Relaxation rate of a facilitated spin chain

In equilibrium the sites of an infinite chain independently hold 0 or 1, with probabilities 1/5 and 4/5. Site i is redrawn at rate 1 if at least one of the sets {i − 1, i + 2} and {i + 1, i + 2} holds only 1's, and is frozen otherwise. Bound the generator's gap Δ.

All bounds are rounded outwards (lower ones down, upper ones up). The percentage width comes from the printed bounds.

Minus the generator is H = Σhᵢ, where hᵢ = g(1 − average over site i), and the rate g depends on the context, which is written with a dot for that site. A site with 11 on its right is always mobile, so that string can spread to free any site, and only constants are invariant.

On 2 free sites (in parentheses) between fixed ones, the nonzero blocks of H are
0(00,01,10,11)11: [[4,−4,0,0], [−1,5,0,−4], [0,0,4,−4], [0,−1,−1,2]]/5, characteristic polynomial x(x − 1)(5x² − 10x + 4), eigenvalues 0, (5 − √5)/5, 1, (5 + √5)/5
0(01,11)10 (and 4 more with this spectrum): [[4,−4], [−1,1]]/5, eigenvalues 0, 1
1(00,01,10,11)11: [[8,−4,−4,0], [−1,5,0,−4], [−1,0,5,−4], [0,−1,−1,2]]/5, eigenvalues 0, 1 (×2), 2

On 3 free sites, the slowest blocks of H are
0(000,001,010,011,100,101,110,111)11: [[4,−4,0,0,0,0,0,0], [−1,5,0,−4,0,0,0,0], [0,0,4,−4,0,0,0,0], [0,−1,−1,6,0,0,0,−4], [0,0,0,0,8,−4,−4,0], [0,0,0,0,−1,5,0,−4], [0,0,0,0,−1,0,5,−4], [0,0,0,−1,0,−1,−1,3]]/5, characteristic polynomial x(x − 1)²(625x⁵ − 3750x⁴ + 8375x³ − 8550x² + 3916x − 640), eigenvalues 0, 0.381, 0.623, 1 (×2), 1.21, …
0(001,011,101,111)10 (and 2 more with this spectrum): [[4,−4,0,0], [−1,5,0,−4], [0,0,4,−4], [0,−1,−1,2]]/5, characteristic polynomial x(x − 1)(5x² − 10x + 4), eigenvalues 0, (5 − √5)/5, 1, (5 + √5)/5
1(000,001,010,011,100,101,110,111)11: [[4,−4,0,0,0,0,0,0], [−1,9,0,−4,0,−4,0,0], [0,0,4,−4,0,0,0,0], [0,−1,−1,6,0,0,0,−4], [0,0,0,0,8,−4,−4,0], [0,−1,0,0,−1,6,0,−4], [0,0,0,0,−1,0,5,−4], [0,0,0,−1,0,−1,−1,3]]/5, characteristic polynomial x(x − 1)(5x² − 10x + 4)(125x⁴ − 750x³ + 1575x² − 1350x + 396), eigenvalues 0, (5 − √5)/5, 0.652, 1, 1.07, …

Upper bounds. A test function Σₓe^(ikx)uₓ gives Δ ≤ f/S, its Dirichlet form over its variance, per site. Below, [w] is 1 where the string w occurs and 0 elsewhere. For u = [000000] at k = 0, f sums probability × rate × |change|² over one direction of each move that contributes: 00000(1→0)11 64/390625 × 1/5 × 1. S is the Fourier sum of the covariances at all distances, and both come from unrounded values. The best few distinct bounds from each length of string, with k the best multiple of π/2 or π/3 for each u:
u | mean | covariance at distance 0, 1, … | k | S | f | Δ ≤
[0] | 1/5 | 4/25 | 0 | 4/25 | 384/3125 | 96/125
[00] | 1/25 | 24/625, 4/625 | 0 | 32/625 | 128/3125 | 4/5
[11] | 16/25 | 144/625, 64/625 | 0 | 272/625 | 1152/3125 | 72/85
[000] | 1/125 | 124/15625, 24/15625, 4/15625 | 0 | 36/3125 | 64/15625 | 16/45
[010] | 4/125 | 484/15625, −16/15625, 64/15625 | π | 644/15625 | 64/3125 | 80/161
[0000] | 1/625 | 0.00160, 0.000317, 24/390625, 4/390625 | 0 | 928/390625 | 64/78125 | 10/29
[00000] | 1/3125 | 0.000320, 0.0000639, 0.0000127, 2.46×10⁻⁶, … | 0 | 0.000479 | 64/390625 | 0.343
[000000] | 1/15625 | 0.0000640, 0.0000128, 2.56×10⁻⁶, 5.08×10⁻⁷, … | 0 | 23424/244140625 | 64/1953125 | 125/366
Optimizing u on 2, 3, 7, 9 sites (2, 4, 64, 256 parameters, 0.3 s) gives Δ ≤ 0.724, 0.340, 0.211, 0.195 at k = 0.

Lower bounds. Let εₘ be the least nonzero level of m consecutive terms with the worst fixed boundary. Terms more than 2 apart commute, so their products are ≥ 0, and ‖h‖ ≤ 1. Squaring the block and adding its translates, as Knabe did, then gives Δ ≥ (mεₘ − 2²)/(m − 2), which no length below makes positive. More flexibly, a semidefinite program makes Σᵢⱼhᵢhⱼ/(m − |i − j|) − γΣhᵢ/m + Y⊗1 − 1⊗Y ≥ 0 on the block, where Y acts on the excited states of m − 1 terms, within each class of strings that they connect. Over all translates Y cancels and only distant products are missing, so H² ≥ γH and Δ ≥ γ.
m | largest matrix | εₘ ≥ | that boundary | unknowns in Y | γ | seconds
3 | 8 | 0.3807 | 0…11 | 17 | 0.0460 | 0.05
4 | 16 | 0.2991 | 0…11 | 86 | 0.0789 | 0.06
5 | 32 | 0.2580 | 0…11 | 384 | 0.149 | 0.2
6 | 64 | 0.2333 | 0…11 | 1632 | 0.154 | 2
7 | 128 | 0.2173 | 0…11 | 6731 | 0.159 | 54
8 | 256 | 0.2062 | 0…11 | – | not run | 0.09
9 | 512 | 0.1982 | 0…11 | – | not run | 0.5

What mattered at m = 6. Each version of that inequality is limited by a worst block state (uncertified), whose products at distance 0, 1, … add up to about the best γ, in units of its energy. With Y = 0 it has 14, 26, 23, 22, 8, 7% of its energy on successive terms, whereas Y forces equal shares.
version | % of its energy in the leading contexts | products by distance | γ
Y = 0 | 0·11: 71, 1·11: 24, 1·01: 5 | 1.000, −0.431, −0.598, 0.014, 0.008, 0.0003 | none
no products beyond distance 2 | 0·11: 45, 1·11: 44, 1·01: 11 | 1.0000, −0.2120, −0.7100 | 0.0779
full | 0·11: 75, 1·11: 18, 1·01: 7 | 1.000, −0.432, −0.437, 0.011, 0.011, 0.001 | 0.154

So 0.159 ≤ Δ ≤ 0.195, a width of 18% of the upper bound.